Ternary alloy on the kagome lattice: how to share the energy among clusters

The infinite kagome lattice consists of the integer points (x, y) with x and y not both even, with metric R² = x² + xy + y². Each site holds an atom X, Y or Z. An X or Y has the energy −μ, and a pair of them has V, labelled by its symmetry class and species. Z has no energy.

class | R² | example | pairs per site
1 | 1 | (1,0) to (0,1) | 2

Bound the ground-state energy per site, E₀, for (V₁_XX, V₁_YY, V₁_XY, μ_X, μ_Y) = (5, 3, −1, 3, 3), (5, 4, −5, 5, 4) and (5, 3, 3, 3, 8).

With θ and P the fractions of sites and of ordered pairs that hold those species, the energy per site is E = 2V₁_XX P₁_XX + 2V₁_YY P₁_YY + 4V₁_XY P₁_XY − μ_X θ_X − μ_Y θ_Y. If a cluster's energy ε averages to E over its symmetry images, then E₀ ≥ min ε. Equal shares divide each coefficient by the number of such terms in the cluster. Optimized shares, from a linear program, move weight between terms that are congruent under the lattice's symmetries. Consistent marginals also allow differences of congruent products that are not in H, which average to zero too. Every bound is checked exactly on all states. The clusters need not be nested, and a site's letter also stands for its value.

sites | cluster | terms in θ_X, θ_Y, P₁_XX, P₁_YY, P₁_XY | states up to symmetry
3 | a (1,0), b (0,1), c (1,1) | 3, 3, 3, 3, 6 | 10
4 | a (0,−1), b (−1,0), c (1,0), d (0,1) | 4, 4, 2, 2, 4 | 27
5 | a (1,0), b (0,1), c (1,1), d (2,1), e (1,2) | 5, 5, 6, 6, 12 | 81
6 | a (0,−1), b (1,−1), c (−1,0), d (1,0), e (−1,1), f (0,1) | 6, 6, 6, 6, 12 | 92
7 | a (1,0), b (3,0), c (0,1), d (1,1), e (2,1), f (3,1), g (1,2) | 7, 7, 9, 9, 18 | 1134

The 3-site cluster can be checked by hand. The table below lists its states up to symmetry, with their sums of the terms in θ_X, θ_Y, P₁_XX, P₁_YY, P₁_XY, and their energies.
For (5, 3, −1, 3, 3), equal shares for (θ_X, θ_Y, P₁_XX, P₁_YY, P₁_XY) are (−1, −1, 10/3, 2, −2/3), which gives ε₁ ≥ −8/3.
For (5, 4, −5, 5, 4), equal shares are (−5/3, −4/3, 10/3, 8/3, −10/3), which gives ε₂ ≥ −25/3.
For (5, 3, 3, 3, 8), equal shares are (−1, −8/3, 10/3, 2, 2), which gives ε₃ ≥ −10/3.

abc | sums of its terms | 3ε₁ | 3ε₂ | 3ε₃
ZZZ | 0, 0, 0, 0, 0 | 0 | 0 | 0
ZZX | 1, 0, 0, 0, 0 | −3 | −5 | −3
ZZY | 0, 1, 0, 0, 0 | −3 | −4 | −8
ZXX | 2, 0, 1, 0, 0 | 4 | 0 | 4
ZXY | 1, 1, 0, 0, 1 | −8 | −19 | −5
ZYY | 0, 2, 0, 1, 0 | 0 | 0 | −10
XXX | 3, 0, 3, 0, 0 | 21 | 15 | 21
XXY | 2, 1, 1, 0, 2 | −3 | −24 | 8
XYY | 1, 2, 0, 1, 2 | −7 | −25 | −1
YYY | 0, 3, 0, 3, 0 | 9 | 12 | −6

For (5, 3, −1, 3, 3), take species Y at (0,1); species X at (1,0); otherwise species Z, with periods (2,0), (0,2) (3-site cell). Its moments (θ_X, θ_Y, P₁_XX, P₁_YY, P₁_XY) are (1/3, 1/3, 0, 0, 1/6), so E₀ ≤ −8/3. The table gives a lowest state of each cluster under equal shares, and its lower bounds. Gaps, in brackets, are relative to the ordering energy (a uniformly random configuration’s energy minus this one’s), −2/3 + 8/3 = 2. Consistent marginals gain nothing over optimized shares on these clusters. An entry “same” repeats the bound to its left.

sites | lowest state | equal | optimized
3 | ZXY | −8/3 | same
4 | XYXY | −5 (117%) | same
5 | XYZXY | −46/15 (20%) | −8/3
6 | XYYXXY | −5 (117%) | same
7 | ZXXYZYX | −59/21 (7.1%) | −8/3

So E₀ = −8/3. On 5 sites equal shares pick XYZXY, which, averaged over the cluster's symmetries, gives ⟨aˣcʸ⟩ = 0 but ⟨aʸbˣ⟩ = 1/2 (aˣ is 1 if a holds X, and otherwise 0), although these are congruent.

For (5, 4, −5, 5, 4), take species X where y ≡ 0 mod 2; otherwise species Y (3-site cell). Its moments are (1/3, 2/3, 0, 1/3, 1/3), so E₀ ≤ −25/3. Gaps, in brackets, are relative to the ordering energy, −29/9 + 25/3 = 46/9. Consistent marginals gain nothing over optimized shares on these clusters.

sites | lowest state | equal | optimized
3 | XYY | −25/3 | same
4 | XYXY | −29/2 (121%) | same
5 | XYYXY | −42/5 (1.3%) | −25/3
6 | XYYXXY | −29/2 (121%) | same
7 | XXYYYYX | −59/7 (1.9%) | −25/3

So E₀ = −25/3. On 5 sites equal shares pick XYYXY, which gives ⟨aʸcˣ⟩ = 0 but ⟨aʸbˣ⟩ = 1/2.

For (5, 3, 3, 3, 8), take species Z where x ≡ 0 mod 2; otherwise species Y (3-site cell). Its moments are (0, 2/3, 0, 1/3, 0), so E₀ ≤ −10/3. Gaps, in brackets, are relative to the ordering energy, −5/9 + 10/3 = 25/9. Consistent marginals gain nothing over optimized shares on these clusters.

sites | lowest state | equal | optimized
3 | ZYY | −10/3 | same
4 | ZYZY | −4 (24%) | same
5 | YYZYY | −22/5 (38%) | −10/3
6 | ZYYZZY | −4 (24%) | same
7 | YYYZZYY | −92/21 (38%) | −10/3

So E₀ = −10/3. On 5 sites equal shares pick YYZYY, which gives ⟨aʸcʸ⟩ = 0 but ⟨aʸbʸ⟩ = 1.

The linear programs for the two largest clusters took 0.05 s on 6 sites and 0.5 s on 7 sites.